Which operators carry a lower bound: 5 electrons in 5 orbitals of Mn(NO)(CO)₃⁺

Mn(NO)(CO)₃⁺, tetrahedral at the metal. Bond lengths in Å: C8–O9 1.15. We keep 5 electrons in 5 atom-centred combinations of ROHF/6-31G orbitals of the doublet, and freeze the other 76. They are 1 = p(C8), 2 = p(O9), 3 = d(Mn), 4 = d′(Mn), 5 = s(Mn).

Let a_p and b_p remove an up and a down electron from orbital p, and E_pq = a_p†a_q + b_p†b_q. Then H = Σ h_pq E_pq + ½ Σ (pq|rs) (E_pq E_rs − δ_qr E_ps) is defined by these rounded integrals, with h_pq = h_qp and (pq|rs) = (qp|rs) = (rs|pq). Any others are set to zero. That can drop small repulsion integrals, apart from their mean field, which we add to h. With that and the rounding, this H is only a model of the active space. Energies are in millihartree.
h11 = −1815, h22 = −1961, h33 = −2582, h44 = −2492, h55 = −1141, h12 = −162, h14 = −23, h23 = 2, h24 = 3, h25 = −1, h34 = 7, h35 = −9, h45 = 12
(11|11) = 632, (11|22) = 375, (11|33) = 272, (11|44) = 268, (11|55) = 248, (22|22) = 844, (22|33) = 172, (22|44) = 171, (22|55) = 168, (33|33) = 771, (33|44) = 709, (33|55) = 313, (44|44) = 760, (44|55) = 311, (55|55) = 257
(12|12) = 5, (14|14) = 2, (15|15) = 6, (34|34) = 26, (35|35) = 5, (45|45) = 8
(11|13) = −3, (11|14) = −9, (11|15) = −3, (11|34) = −5, (11|35) = 7, (22|12) = −11, (22|14) = −5, (22|24) = 3, (22|34) = −3, (22|35) = 4, (33|12) = −7, (33|13) = 2, (33|14) = −6, (33|24) = 3, (33|45) = −6, (44|12) = −7, (44|13) = 3, (44|14) = −7, (44|24) = 3, (44|45) = −12, (55|12) = −4

E₀ is the lowest energy of this finite-basis H for 5 electrons with total spin 1/2. ⟨H⟩ is linear in the moments γ_pq = ⟨E_pq⟩ and Γ(pq|rs) = ⟨E_pq E_rs⟩ − δ_qr γ_ps, the spin-free one- and two-electron reduced density matrices (RDMs). As H is real, we can take the state to be real, with γ_pq = γ_qp and Γ(pq|rs) = Γ(rs|pq) = Γ(qp|sr). Minimizing ⟨H⟩ over all values of the moments that meet a chosen set of necessary conditions is a semidefinite program, and gives a lower bound (the variational 2-RDM method, or bootstrap).

Our operators are the excitations E_pq, the triplet excitations M_pq = √6 b_p†a_q, the singlet pairs S_pq = b_q a_p + b_p a_q, the triplet pairs T_pq = √6 a_q a_p, the hole pairs S† and T†, and c_p = √2 a_p and c†. The square roots only clear fractions. Averaging a state over all directions of its spin leaves γ and Γ unchanged, so we always do so, for trial states too. Then γ and Γ determine the averages of our operators' products. Normal ordering gives
⟨M_pq†M_rs⟩ = 3δ_pr γ_qs − Γ(qp|rs) − 2Γ(qs|rp)
⟨S_pq†S_rs⟩ = Γ(pr|qs) + Γ(ps|qr)
For holes, add 2δ_pq w_rs + 2δ_rs w_pq − δ_ps w_rq − δ_rq w_ps to each Γ(pq|rs), where w = δ − γ.

The N-representability conditions that we impose are:
- Sum rules, two for the number of electrons and one for the total spin: R = Σ γ_pp − 5, R_pq = Σ_r Γ(pq|rr) − 4γ_pq and V = Σ Γ(pq|qp) + 4 are zero.
- Box bounds: 0 ≤ γ_pp ≤ 2, 0 ≤ Γ(pp|qq) ≤ 4, and any other γ is within ±1 and Γ within ±2.
- ⟨A†A⟩ ≥ 0 for each single operator A above.
- The square O†O has ⟨O†O⟩ ≥ 0 for every real combination O of the operators in a chosen basis, so that their moment matrix ⟨A†B⟩ is positive semidefinite. It has a block for each type of operator, and the constant 1 counts as type E. Complete blocks give the P (S, T), Q (S†, T†) and G (E, M) conditions.

This H is small enough to diagonalize, so we do that first. To make a trial state, we take the main kets of the exact lowest state, and optimize and round their amplitudes. This trial state, which we don't normalize, gives an upper bound. In its kets, pq creates the singlet pair a_p†b_q† + a_q†b_p†, pp creates a_p†b_p†, and a lone p creates a_p†.
ψ = 50|22 33 4⟩ + 41|12 33 4⟩ + 15|11 33 4⟩ + 7|22 33 1⟩ − 5|11 33 2⟩
Its energy is U ≈ −7867.026, and its correlation energy, counted from the determinant of its most occupied natural orbitals, is 25. The orbitals hold 0.63, 1.38, 2.00, 0.99 and 0.00 electrons. By the gap we mean U minus the lower bound, and by a gain or loss a rise or fall of the lower bound. We also use E₀ to judge our progress and decide when to stop.

We start with all 111 operators in the basis. The bound is then −7867.629, and the gap is 0.603. Adding the T1 and T2 conditions as well, ⟨O†O + OO†⟩ ≥ 0 for every cubic O, would leave 0.473. The question is which of our operators the bound needs, if we let the gap grow to a limit of about 8.7. Choices are made before rounding, and ties or very near ties are broken arbitrarily. Gains, losses and computed bounds follow from the rounded gaps, so a very small gain or loss shows as zero. Moments, matrix entries, weights and other diagnostics are each rounded from unrounded values, so they can disagree in the last digits, or show as zero when small. Numbers are computed in floating point unless they are called proved. Proved bounds are rounded outwards, and the windows between them come from the printed numbers, as do percentages. By the minimizer we mean the optimal moments, taken near their analytic centre if they aren't unique.

Leaving aside the smallest blocks:
block | operators | gap without it | gap with no other block
E | 26 | 1.737 | 35.7
M | 25 | 0.883 | 141.6
S | 15 | 1.539 | 514
S† | 15 | 4.40 | 532
T | 10 | 0.606 | 823
T† | 10 | 0.607 | 791

The dual solution is a certificate: it writes ⟨H⟩ as the bound plus nonnegative terms, such as weighted squares. A term's slack is its value in ψ, so the slacks add up to the gap and show where the bound, or ψ, falls short. In a tight certificate, an operator's square can therefore have a large weight only if the operator nearly annihilates ψ. A certificate's split into squares isn't unique, so squares that we quote in different places can come from different splits.

These are some of the certificate's main squares:
weight | operator | slack
170 | S22† + 0.3 S12† − 0.06 S13† − 0.05 S11† + … | 0.02
119 | E22 − 0.81 E44 + 0.73 E11 − 0.5 E33 + … | 0.19
48 | M22 + 0.75 M12 − 0.3 M21 − 0.1 M15 + … | 0.15
43 | E11 + 0.59 E21 − 0.48 E44 − 0.33 E25 + … | 0.05
27 | M21 − 0.33 M32 + 0.25 M12 − 0.1 M24 + … | 0.03
18 | S12† + 0.83 S11† + 0.26 S13† + 0.17 S23† + … | 0.03
17 | S12 − 0.7 S11 − 0.62 S22 + 0.12 S15 + … | 0.02
4.2 | M11 − 0.83 M12 + 0.57 M25 − 0.5 M55 + … | 0.01
To see why S22† and S12† go together, note that S22†|11 33 4⟩ = −S12†|12 33 4⟩. These kets have amplitudes 15 and 41 in ψ, so they cancel in S22† + 0.37 S12†. Its square averages to less than 0.0001 in ψ, against 0.15 for S22† alone.
The sum E11 + E22 counts the electrons in p(C8) and p(O9) together, and that number fluctuates much less than its parts: its variance is 0.012 in ψ, against 0.31 for E22 alone.
The operator M22 + 0.7 M12 puts an electron into the bonding combination of p(O9) and p(C8), φ2 + 0.7φ1 (where φ_p is orbital p), which already holds 1.95 electrons. So its square averages to only 0.035 in ψ, against 1.6 for M22 alone.

Losses from leaving out sum rules instead: the R_pp → 0.004; the other R_pq → 0.000; the spin rules → 0.057; all but R → 0.328.

We first remove the whole of blocks T, T†, c and c†, which leaves a gap of 0.610. We then try removing each operator in turn, and drop the constant, E25, E34, E51, E52, E54, E55, M33, M34, M51, M54, S13, S15, S23, S24, S25, S34, S35, S45, S13†, S15†, S35† and S45†, which add little. That leaves a gap of 0.653. From here we remove one operator at a time. Removing an operator is like adding an infinite ε to its diagonal entry in the moment matrix. As ε grows, the bound falls at the rate Z, the operator's diagonal entry in the certificate's Gram matrix. But Z shrinks as other operators take over, at first over the range r = −Z/(dZ/dε). So Zr is a rough guide to the loss. It is usually too low, and far too low if the others can't take over fully. One extra solve gives Z and r for every operator, from the interior-point solver's Hessian on the central path at a barrier weight of gap/200. The first time, we try every removal by solving again. After that we try the four with the least Zr, five at random, and those that lost least when last tried. We take the one that loses least, and the tables show it with a random sample of the others that we tried.

Next we remove these, with the gap after each: M23 → 0.656; E13 → 0.659; S33 → 0.663; M13 → 0.668; M52 → 0.675; S25† → 0.684; M43 → 0.694; M11 → 0.702; M14 → 0.712; S23† → 0.724.

With 48 operators left, the gap is 0.724. We try 12 removals, and show 6.
operator | Z | r | Zr | loss
E53 | 0.014 | 1.3 | 0.018 | 0.021
M12 | 33 | 0.027 | 0.89 | 2.35
M15 | 10 | 0.0013 | 0.013 | 2.39
M24 | 0.30 | 0.33 | 0.10 | 0.131
M53 | 0.0038 | 4.4 | 0.017 | 0.018
M55 | 8.3 | 0.0013 | 0.011 | 4.86
We remove M53, which moves an electron from d(Mn) to s(Mn) and flips its spin.
The new minimizer has Γ(35|35) = −0.019 (0.000 in ψ; coefficient 5 in ⟨H⟩, counting every term with this moment). For A = M35 and B = M53,
⟨A†A⟩ = 3γ55 − 2Γ(33|55) − Γ(35|53) = 0.00000
⟨A†B⟩ = −3Γ(35|35) = 0.057, ⟨B†B⟩ = 3γ33 − 2Γ(33|55) − Γ(35|53) = 6.00
So O = A − 0.01B has ⟨O†O⟩ = −0.00054, against 0.00060 in ψ.

With 47 operators left, the gap is 0.742. We try 11 removals, and show 5.
operator | Z | r | Zr | loss
E11 | 121 | 0.011 | 1.3 | 36.9
M35 | 14 | 0.00051 | 0.007 | 6.77
M55 | 7.0 | 0.0017 | 0.012 | 4.88
S12 | 6.9 | 0.0033 | 0.023 | 0.036
S24† | 0.67 | 0.023 | 0.015 | 0.020
We remove S24†, which puts a singlet pair into p(O9) and d′(Mn).
The new minimizer has Γ(23|43) = −0.016 (0.000 in ψ; coefficient 0 in ⟨H⟩). For A = S33†, B = S24† and C = S14†,
⟨A†A⟩ = 4 − 4γ33 + 2Γ(33|33) = 0.001
⟨A†B⟩ = 2Γ(23|43) = −0.033, ⟨B†B⟩ = 2 − γ22 − γ44 + Γ(22|44) + Γ(24|42) = 0.294
⟨A†C⟩ = 2Γ(13|43) = 0.016, ⟨B†C⟩ = −γ12 + Γ(12|44) + Γ(14|42) = −0.449, ⟨C†C⟩ = 2 − γ11 − γ44 + Γ(11|44) + Γ(14|41) = 0.71
So O = A + 0.7B + 0.4C has ⟨O†O⟩ = −0.026, against 0.018 in ψ.

Next we remove these, with the gap after each: S11† → 0.770; E53 → 0.811; S14 → 0.866.

With 43 operators left, the gap is 0.866. We try 12 removals, and show 7.
operator | Z | r | Zr | loss
E14 | 4.5 | 0.37 | 1.7 | 7.64
E23 | 0.052 | 1.8 | 0.094 | 0.133
M32 | 1.2 | 0.0046 | 0.006 | 2.51
M35 | 12 | 0.00076 | 0.009 | 10.70
S22 | 1.5 | 0.016 | 0.024 | 0.122
S55 | 16 | 0.00064 | 0.010 | 13.80
S14† | 0.055 | 0.25 | 0.014 | 0.075
We remove S14†, which puts a singlet pair into p(C8) and d′(Mn).
The new minimizer has Γ(22|22) = 0.813 (0.827 in ψ) and Γ(12|42) = 0.001 (−0.017 in ψ; coefficient 0 in ⟨H⟩). For A = S22†, B = S44†, C = S12† and D = S14†,
⟨A†A⟩ = 4 − 4γ22 + 2Γ(22|22) = 0.1445
⟨A†B⟩ = 2Γ(24|24) = 0.0007, ⟨B†B⟩ = 4 − 4γ44 + 2Γ(44|44) = 0.052
⟨A†C⟩ = −2γ12 + 2Γ(12|22) = −0.3994, ⟨B†C⟩ = 2Γ(14|24) = −0.002, ⟨C†C⟩ = 2 − γ11 − γ22 + Γ(11|22) + Γ(12|21) = 1.104
⟨A†D⟩ = 2Γ(12|42) = 0.002, ⟨B†D⟩ = −2γ14 + 2Γ(14|44) = −0.168, ⟨C†D⟩ = −γ24 + Γ(11|24) + Γ(12|41) = 0.100, ⟨D†D⟩ = 2 − γ11 − γ44 + Γ(11|44) + Γ(14|41) = 0.71
So O = A − 0.5B + 0.4C − 0.2D has ⟨O†O⟩ = −0.0073, against 0.0034 in ψ.

With 42 operators left, the gap is 0.941. We try 12 removals, and show 6.
operator | Z | r | Zr | loss
E31 | 8.9 | 0.0069 | 0.061 | 25.46
E43 | 0.017 | 2.1 | 0.036 | 0.098
M15 | 11 | 0.0015 | 0.017 | 2.56
S22 | 1.3 | 0.019 | 0.025 | 0.103
S55 | 16 | 0.00068 | 0.011 | 13.85
S33† | 62 | 0.0088 | 0.55 | 62.5
We remove E43, which moves an electron from d(Mn) to d′(Mn).

With 41 operators left, the gap is 1.039. We try 11 removals, and show 5.
operator | Z | r | Zr | loss
E23 | 0.046 | 1.3 | 0.060 | 0.105
M15 | 10 | 0.0016 | 0.016 | 2.57
M55 | 9.2 | 0.0026 | 0.024 | 10.47
S11 | 4.6 | 0.022 | 0.10 | 12.53
S55 | 17 | 0.00071 | 0.012 | 13.85
We remove E23, which moves an electron from d(Mn) to p(O9).

With 40 operators left, the gap is 1.144. We try 15 removals, and show 7.
operator | Z | r | Zr | loss
E11 | 134 | 0.079 | 11 | 101.9
M12 | 34 | 0.042 | 1.4 | 2.74
M15 | 10 | 0.0017 | 0.017 | 2.56
M35 | 13 | 0.00081 | 0.011 | 24.79
M42 | 0.18 | 0.34 | 0.061 | 2.21
M44 | 0.026 | 2.2 | 0.057 | 0.112
S55 | 18 | 0.00078 | 0.014 | 13.83
We remove M44, which flips the spin in d′(Mn).
The new minimizer has γ22 = 1.370 (1.377 in ψ) and Γ(11|22) = 0.582 (0.570 in ψ). For A = M22, B = M12, C = M41 and D = M44,
⟨A†A⟩ = 3γ22 − 3Γ(22|22) = 1.6746
⟨A†B⟩ = −3Γ(12|22) = −2.0072, ⟨B†B⟩ = 3γ22 − 2Γ(11|22) − Γ(12|21) = 2.4096
⟨A†C⟩ = −2Γ(12|24) − Γ(14|22) = 0.087, ⟨B†C⟩ = −3Γ(12|14) = −0.154, ⟨C†C⟩ = 3γ11 − 2Γ(11|44) − Γ(14|41) = 0.93
⟨A†D⟩ = −Γ(22|44) − 2Γ(24|42) = 0.112, ⟨B†D⟩ = −Γ(12|44) − 2Γ(14|42) = 0.002, ⟨C†D⟩ = 3γ14 − 3Γ(14|44) = 0.25, ⟨D†D⟩ = 3γ44 − 3Γ(44|44) = 2.95
So O = A + 0.84B + 0.06C − 0.04D has ⟨O†O⟩ = −0.0046, against 0.0080 in ψ.

With 39 operators left, the gap is 1.256. We try 13 removals, and show 6.
operator | Z | r | Zr | loss
M15 | 8.9 | 0.0019 | 0.017 | 2.55
M21 | 17 | 0.040 | 0.68 | 0.872
M24 | 0.35 | 0.67 | 0.23 | 0.441
M25 | 14 | 0.0020 | 0.028 | 4.51
M32 | 6.1 | 0.024 | 0.15 | 5.01
S22 | 2.1 | 0.026 | 0.055 | 0.163
We remove S22, which takes a singlet pair from p(O9).
The new minimizer has Γ(14|24) = 0.026 (0.000 in ψ; coefficient 0 in ⟨H⟩), Γ(11|22) = 0.59, Γ(12|21) = 0.53, Γ(12|22) = 0.669, Γ(22|22) = 0.81, Γ(24|24) = −0.009 and Γ(44|44) = 0.004. For O = S44 − 0.8 S12 + 0.6 S22,
⟨O†O⟩ = 2Γ(44|44) + 0.64[Γ(11|22) + Γ(12|21)] + 0.72Γ(22|22) − 3.2Γ(14|24) + 2.4Γ(24|24) − 1.92Γ(12|22) = 0.008 + 0.717 + 0.583 − 0.083 − 0.022 − 1.284 = −0.081, against 0.013 in ψ.

With 38 operators left, the gap is 1.419. We try 18 removals, and show 8.
operator | Z | r | Zr | loss
E14 | 5.9 | 1.5 | 8.9 | 14.28
E15 | 20 | 0.0016 | 0.032 | 12.81
E21 | 38 | 0.025 | 1.0 | 22.28
E22 | 153 | 0.047 | 7.2 | 117.6
M24 | 0.29 | 0.67 | 0.19 | 0.403
M55 | 11 | 0.0030 | 0.033 | 12.96
S12† | 23 | 0.30 | 6.9 | 2.55
S22† | 176 | 0.046 | 8.1 | 2.54
We remove M24, which moves an electron from d′(Mn) to p(O9) and flips its spin.
The new minimizer has γ14 = 0.13 (0.09 in ψ; coefficient −46 in ⟨H⟩) and Γ(12|21) = 0.554 (0.534 in ψ; coefficient 5 in ⟨H⟩). For A = M21, B = M22 and C = M24,
⟨A†A⟩ = 3γ11 − 2Γ(11|22) − Γ(12|21) = 0.222
⟨A†B⟩ = 3γ12 − 3Γ(12|22) = 0.604, ⟨B†B⟩ = 3γ22 − 3Γ(22|22) = 1.68
⟨A†C⟩ = 3γ14 − Γ(12|24) − 2Γ(14|22) = 0.20, ⟨B†C⟩ = 3γ24 − 3Γ(22|24) = −0.01, ⟨C†C⟩ = 3γ44 − 2Γ(22|44) − Γ(24|42) = 1.06
So O = A − 0.4B − 0.2C has ⟨O†O⟩ = −0.032, against 0.0074 in ψ.

Next we remove S12, which leaves a gap of 2.324.

With 36 operators left, the gap is 2.324. We try 16 removals, and show 8.
operator | Z | r | Zr | loss
E31 | 16 | 0.050 | 0.80 | 34.9
M21 | 5.7 | 0.027 | 0.15 | 1.71
M22 | 53 | 0.10 | 5.3 | 7.92
S44 | 6.0 | 0.16 | 1.0 | 3.56
S55 | 18 | 0.0012 | 0.022 | 13.80
S12† | 25 | 0.35 | 8.8 | 5.11
S22† | 187 | 0.056 | 10 | 5.12
S55† | 0.034 | 18 | 0.61 | 9.88
We remove M21, which moves an electron from p(C8) to p(O9) and flips its spin. That makes M12 matter more: its loss rises from 7.35 to 10.67.
The new minimizer has Γ(12|12) = 0.12 (0.24 in ψ; coefficient 5 in ⟨H⟩), γ11 = 0.64, γ12 = 0.874, γ22 = 1.352, Γ(11|22) = 0.58, Γ(12|21) = 0.56, Γ(12|22) = 0.669 and Γ(22|22) = 0.78. For O = M22 − 0.9 M21 + 0.7 M12,
⟨O†O⟩ = [3γ22 − 3Γ(22|22)] + 0.81[3γ11 − 2Γ(11|22) − Γ(12|21)] + 0.49[3γ22 − 2Γ(11|22) − Γ(12|21)] − 1.8[3γ12 − 3Γ(12|22)] − 4.2Γ(12|22) + 3.78Γ(12|12) = 1.72 + 0.16 + 1.14 − 1.11 − 2.81 + 0.45 = −0.45, against 0.065 in ψ.

With 35 operators left, the gap is 4.03. We try 12 removals, and show 8.
operator | Z | r | Zr | loss
E12 | 1.2 | 0.50 | 0.60 | 12.94
E21 | 30 | 0.50 | 15 | 30.7
E32 | 13 | 0.014 | 0.18 | 6.07
M15 | 12 | 0.0069 | 0.083 | 3.31
M35 | 11 | 0.0032 | 0.035 | 24.79
M45 | 23 | 0.0023 | 0.053 | 37.4
S55 | 16 | 0.0020 | 0.032 | 13.70
S55† | 0.036 | 16 | 0.58 | 9.89
We remove M15, which moves an electron from s(Mn) to p(C8) and flips its spin.
The new minimizer has γ25 = 1.00 (0.00 in ψ; coefficient −2 in ⟨H⟩), Γ(11|25) = −0.99 (0.00 in ψ; coefficient 0 in ⟨H⟩), Γ(12|51) = −0.92 (0.00 in ψ; coefficient 0 in ⟨H⟩), γ22 = 1.35, γ55 = 0.00, Γ(11|22) = 0.58, Γ(11|55) = 0.00, Γ(12|21) = 0.55 and Γ(15|51) = 0.00. For O = M15 − 0.8 M12,
⟨O†O⟩ = [3γ55 − 2Γ(11|55) − Γ(15|51)] + 0.64[3γ22 − 2Γ(11|22) − Γ(12|21)] − 1.6[3γ25 − 2Γ(11|25) − Γ(12|51)] = 0.00 + 1.50 − 9.44 = −7.94, against 1.6 in ψ.

Every removal that we try now would take the gap past our limit, so we stop. A check of all the removals shows that the cheapest, of M25, would raise it to 10.24. We end with these 34 operators, for which the bound is −7874.37 and the gap is 7.34:
Block E: all but the constant, E13, E23, E25, E34, E43, E51, E52, E53, E54 and E55
Block M: M12, M22, M25, M31, M32, M35, M41, M42, M45, M55
Block S: S11, S44, S55
Block S†: S12†, S22†, S33†, S34†, S44†, S55†

Losses don't add. Two operators that can stand in for each other lose more together than the sum, and two that need each other lose less. We try a random 40 of the 349 pairs that share an orbital or a block. These are the three that lose most relative to the sum, the two that lose least, and three more at random:
A | B | without A | without B | without both
E12 | E14 | 12.36 | 33.9 | 73.6
E12 | S12† | 12.36 | 26.3 | 89.3
E31 | M12 | 35.5 | 8.31 | 44.6
E41 | S34† | 50.5 | 14.28 | 68.6
M22 | S22† | 8.52 | 26.5 | 26.9
M25 | M35 | 2.90 | 22.8 | 24.1
M35 | S34† | 22.8 | 14.28 | 24.2
S55 | S55† | 13.76 | 9.86 | 37.9

The sum-of-squares certificate for the conditions that we chose, rounded to rational numbers and verified in exact arithmetic, proves E₀ ≥ −7874.37. These are some of its main squares:
weight | operator | slack
223 | S22† + 0.36 S12† + … | 0.01
145 | E11 + 0.77 E22 − 0.71 E44 − 0.5 E33 + … | 0.7
54 | M22 + 0.86 M12 − 0.03 M41 + 0.03 M42 + … | 0.3
32 | M45 + 0.07 M25 − 0.05 M35 + … | 0.001
29 | E22 − 0.97 E21 + 0.22 E24 − 0.19 E33 + … | 1.3
21 | E15 + 0.13 E21 − 0.09 E44 − 0.03 E24 + … | 0.1
The sum E11 + E22 counts the electrons in p(C8) and p(O9) together, and that number fluctuates much less than its parts: its variance is 0.012 in ψ, against 0.31 for E11 alone.

With the trial state, we have proved −7874.37 ≤ E₀ ≤ −7867.02, a window of 7.35, or 29% of ψ's correlation energy. Our earlier diagonalization gave E₀ ≈ −7867.50, so the lower bound is off by 6.87 and the upper by 0.48.